Testing the pair occupations of four fermion modes

Let pᵢ = ⟨nᵢ⟩ and pᵢⱼ = ⟨nᵢnⱼ⟩, in percent. Does any state, with any mixture of particle numbers, have these values?
  (a) p₁ = 55, p₂ = 65, p₃ = 50, p₄ = 90, p₁₂ = 40, p₁₃ = 15, p₁₄ = 50, p₂₃ = 15, p₂₄ = 55, p₃₄ = 50
  (b) p₁ = 50, p₂ = 70, p₃ = 42, p₄ = 50, p₁₂ = 34, p₁₃ = 32, p₁₄ = 16, p₂₃ = 26, p₂₄ = 20, p₃₄ = 26
  (c) p₁ = 46, p₂ = 64, p₃ = 74, p₄ = 54, p₁₂ = 10, p₁₃ = 46, p₁₄ = 30, p₂₃ = 38, p₂₄ = 34, p₃₄ = 40
  (d) p₁ = 50, p₂ = 70, p₃ = 65, p₄ = 65, p₁₂ = 35, p₁₃ = 35, p₁₄ = 40, p₂₃ = 40, p₂₄ = 35, p₃₄ = 30

(a) A two-body density matrix must obey the N-representability conditions D, G and Q. Their diagonal parts say that a pair's four outcomes have nonnegative probabilities, pᵢⱼ, pᵢ − pᵢⱼ, pⱼ − pᵢⱼ and 100 − pᵢ − pⱼ + pᵢⱼ:
modes | both | first only | second only | neither
1 2 | 40 | 15 | 25 | 20
1 3 | 15 | 40 | 35 | 10
1 4 | 50 | 5 | 40 | 5
2 3 | 15 | 50 | 35 | 0
2 4 | 55 | 10 | 35 | 0
3 4 | 50 | 0 | 40 | 10
For three modes, the unknown ⟨nᵢnⱼnₖ⟩ cancels between opposite outcomes. All three agree with probability 100 − pᵢ − pⱼ − pₖ + pᵢⱼ + pᵢₖ + pⱼₖ (the T1 condition), and i alone differs with pᵢ − pᵢⱼ − pᵢₖ + pⱼₖ (T2):
modes | agree | each alone differs
1 2 3 | 0 | 15, 25, 60
1 2 4 | 35 | 20, 20, 25
1 3 4 | 20 | 40, 35, 5
2 3 4 | 15 | 45, 40, 0

All pass, and a mixture of occupations has these values: 20% 0011, 5% 0100, 5% 0101, 15% 0111, 15% 1011, 5% 1100, 35% 1101.

(b) For pairs:
modes | both | first only | second only | neither
1 2 | 34 | 16 | 36 | 14
1 3 | 32 | 18 | 10 | 40
1 4 | 16 | 34 | 34 | 16
2 3 | 26 | 44 | 16 | 14
2 4 | 20 | 50 | 30 | 0
3 4 | 26 | 16 | 24 | 34
For triples:
modes | agree | each alone differs
1 2 3 | 30 | 10, 42, 18
1 2 4 | 0 | 20, 32, 48
1 3 4 | 32 | 28, 0, 40
2 3 4 | 10 | 50, 10, 30

All pass, and a mixture of occupations has these values: 14% 0001, 16% 0100, 10% 0101, 10% 0111, 16% 1011, 18% 1100, 16% 1110.

(c) For pairs:
modes | both | first only | second only | neither
1 2 | 10 | 36 | 54 | 0
1 3 | 46 | 0 | 28 | 26
1 4 | 30 | 16 | 24 | 30
2 3 | 38 | 26 | 36 | 0
2 4 | 34 | 30 | 20 | 16
3 4 | 40 | 34 | 14 | 12
For triples:
modes | agree | each alone differs
1 2 3 | 10 | 28, 62, 0
1 2 4 | 10 | 40, 50, 0
1 3 4 | 42 | 10, 18, 30
2 3 4 | 20 | 32, 30, 18

All pass, and a mixture of occupations has these values: 12% 0100, 14% 0101, 18% 0110, 10% 0111, 16% 1010, 20% 1011, 10% 1111.

(d) For pairs:
modes | both | first only | second only | neither
1 2 | 35 | 15 | 35 | 15
1 3 | 35 | 15 | 30 | 20
1 4 | 40 | 10 | 25 | 25
2 3 | 40 | 30 | 25 | 5
2 4 | 35 | 35 | 30 | 0
3 4 | 30 | 35 | 35 | 0
For triples:
modes | agree | each alone differs
1 2 3 | 25 | 20, 30, 25
1 2 4 | 25 | 10, 40, 25
1 3 4 | 25 | 5, 40, 30
2 3 4 | 5 | 25, 30, 40

All pass. But X = −n₁ + n₂ + n₃ + n₄ − 1 is a whole number, so X(X − 1)/2 ≥ 0. As n² = n, its mean in percent would be
  100 + 2p₁ − p₂ − p₃ − p₄ − p₁₂ − p₁₃ − p₁₄ + p₂₃ + p₂₄ + p₃₄ = 100 + 100 − 70 − 65 − 65 − 35 − 35 − 40 + 40 + 35 + 30 = −5,
so no state has these values.